The ground-state spin of Cr₇ as a triangulated polyhedron with 7 vertices

All 7 sites are Cr³⁺ (s = 3/2). H = Σ J Sᵢ·Sⱼ over 15 bonds (model values, cm⁻¹):
J = 6 on 1–2, 1–4, 1–6, 2–3, 2–4, 2–6, 2–7, 3–4, 3–7, 4–5, 4–6, 4–7, 5–6, 5–7, 6–7
Without diagonalizing, which total spin from 1/2 to 21/2 has the least energy E(S)? M is the total Sᶻ.

Bounds are rounded outwards (lower ones down, upper ones up). Differences and the percentage come from the printed bounds.

Lieb–Mattis fails on the loop 1–2–4–1, with its 3 antiferromagnetic bonds. A best collinear state turns 2, 4, 5 down and frustrates 1–6, 2–4, 3–7, 4–5, 6–7, for an energy −202.5 + 2×67.5 = −67.5 and |M| = 3/2.

S(A) sums the spins on the sites A, and a ⊗ b → c gives the sizes of two spins and of their sum. In a coupled state Sᵢ acts as gᵢS(A) (projection theorem), with g = 1 at first. Joining A to B adds the energy K times the product S(A)·S(B), where K = Σ J gᵢgⱼ over the bonds between them:
  Align S(1,3) to 3: g = 1/2.
  Align S(6,7) to 3: g = 1/2, inner bonds 6×2.25 = 13.5.
  S₅ with S(6,7), 3/2 ⊗ 3 → 3/2: product (3.75 − 3.75 − 12)/2 = −6, K = 2×6×(1/2) = 6, energy −36; g scales by (3.75 − 6)/3.75 = −3/5 and 8/5.
  S₂ with S(5,6,7), 3/2 ⊗ 3/2 → 1: product (2 − 3.75 − 3.75)/2 = −2.75, K = 2×6×(4/5) = 9.6, energy −26.4; g scales by 1/2 and 1/2.
  S(2,5,6,7) with S₄, 1 ⊗ 3/2 → 5/2: product (8.75 − 2 − 3.75)/2 = 1.5, K = 6×(1/2) + 6×(−3/10) + 2×6×(2/5) = 6, energy 9; g scales by (2 + 1.5)/8.75 = 2/5 and 3/5.
  S(1,3) with S(2,4,5,6,7), 3 ⊗ 5/2 → 1/2: product (0.75 − 12 − 8.75)/2 = −10, K = 2×6×(1/5)×(1/2) + 2×6×(1/2)×(3/5) + 2×6×(4/25)×(1/2) = 5.76, energy −57.6.
So min E ≤ 13.5 − 36 − 26.4 + 9 − 57.6 = −97.5, with S = 1/2. A matrix-product state certifies E(1/2) ≤ −105.68. Any sector with a lower bound above that is out.

Split H − 22.5M into solvable pieces, whose minima add up to a lower bound. M′ is a piece's own M:
  3 S₄·S(1,3,5) − 11.25M′ is least at 3/2 ⊗ 9/2 → 3: 3×(−8.25) − 11.25×3 = −58.5
  1.5 S(1,2,6)² − 7.5M′ is least at spin 3/2: 1.5×3.75 − 7.5×(3/2) = −5.625; likewise S(2,3,7)² and S(5,6,7)²
  1.5 S(1,2,4,6)² − 3.75M′ is least at spin 1: 1.5×2 − 3.75×1 = −0.75; likewise S(2,3,4,7)² and S(4,5,6,7)²
Bonds in several pieces get their full J: 2×3 = 6 on 1–2, 1–4, 2–4, 2–6 (and bonds equivalent by symmetry). The pieces' fields total 11.25 + 7.5 + 3.75 = 22.5 on 1, 3, 5; 2×7.5 + 2×3.75 = 22.5 on 2, 6, 7; 11.25 + 3×3.75 = 22.5 on 4. Subtract the squares' s(s+1) terms, 118.125. The sum is −58.5 − 3×5.625 − 3×0.75 − 118.125 = −195.75, so at M = S, E(S) ≥ −195.75 + 22.5S. That reaches −105.68 at S ≈ 4.00, and excludes S ≥ 9/2.

A moment bound minimizes ⟨H⟩ requiring only ⟨O†O⟩ ≥ 0 for spin polynomials O of a given degree (at degree 3, scalars and vectors on connected sites), and that S² acts as S(S+1) in the moments used. Optimality adds two facts about a sector's lowest state: ⟨[H, Sᵢ·Sⱼ×Sₖ]⟩ = 0, and ⟨[O, [H, O]]⟩ ≥ 0 for O = Σ c Sᵢ·Sⱼ. Certified bounds on E(S) (costs are for S = 1/2), with a dash where one wasn't run:
S | multiplets | degree 1 (6 moments, <0.1 s) ≥ | degree 2 (56, <0.1 s) ≥ | + optimality (56, <0.1 s) ≥ | + degree 3 (338, 0.8 s) ≥ | trial ≤
1/2 | 210 | −129.21 | −109.68 | −109.02 | −107.19 | −105.68
3/2 | 364 | −131.53 | −108.91 | −108.38 | −106.51 | −105.62
5/2 | 426 | −127.06 | −101.55 | – | – | –
7/2 | 400 | −116.09 | −87.42 | – | – | –
At S = 1/2 the degree 3 minimization didn't converge, so that bound holds but may be needlessly low.
The spins not listed are already excluded.

Degree 1 removes none; degree 2 removes S = 5/2 and 7/2; optimality removes none; degree 3 removes none. E(1/2) is enclosed to 1.51 cm⁻¹ (1.4% of 105.68). The bounds don't decide between S = 1/2 and 3/2. The trial energy for S = 3/2 is 0.06 cm⁻¹ above that for 1/2, and E(3/2) is enclosed to 0.89.

Uncertified, symmetrized ⟨Sᵢ·Sⱼ⟩ at S = 1/2 in the last relaxation (trial state in brackets), for one bond of each symmetry class: −1.68 (−1.66) on 1–2, −2.16 (−2.13) on 1–4, 0.66 (0.63) on 2–4, −1.06 (−1.06) on 2–6.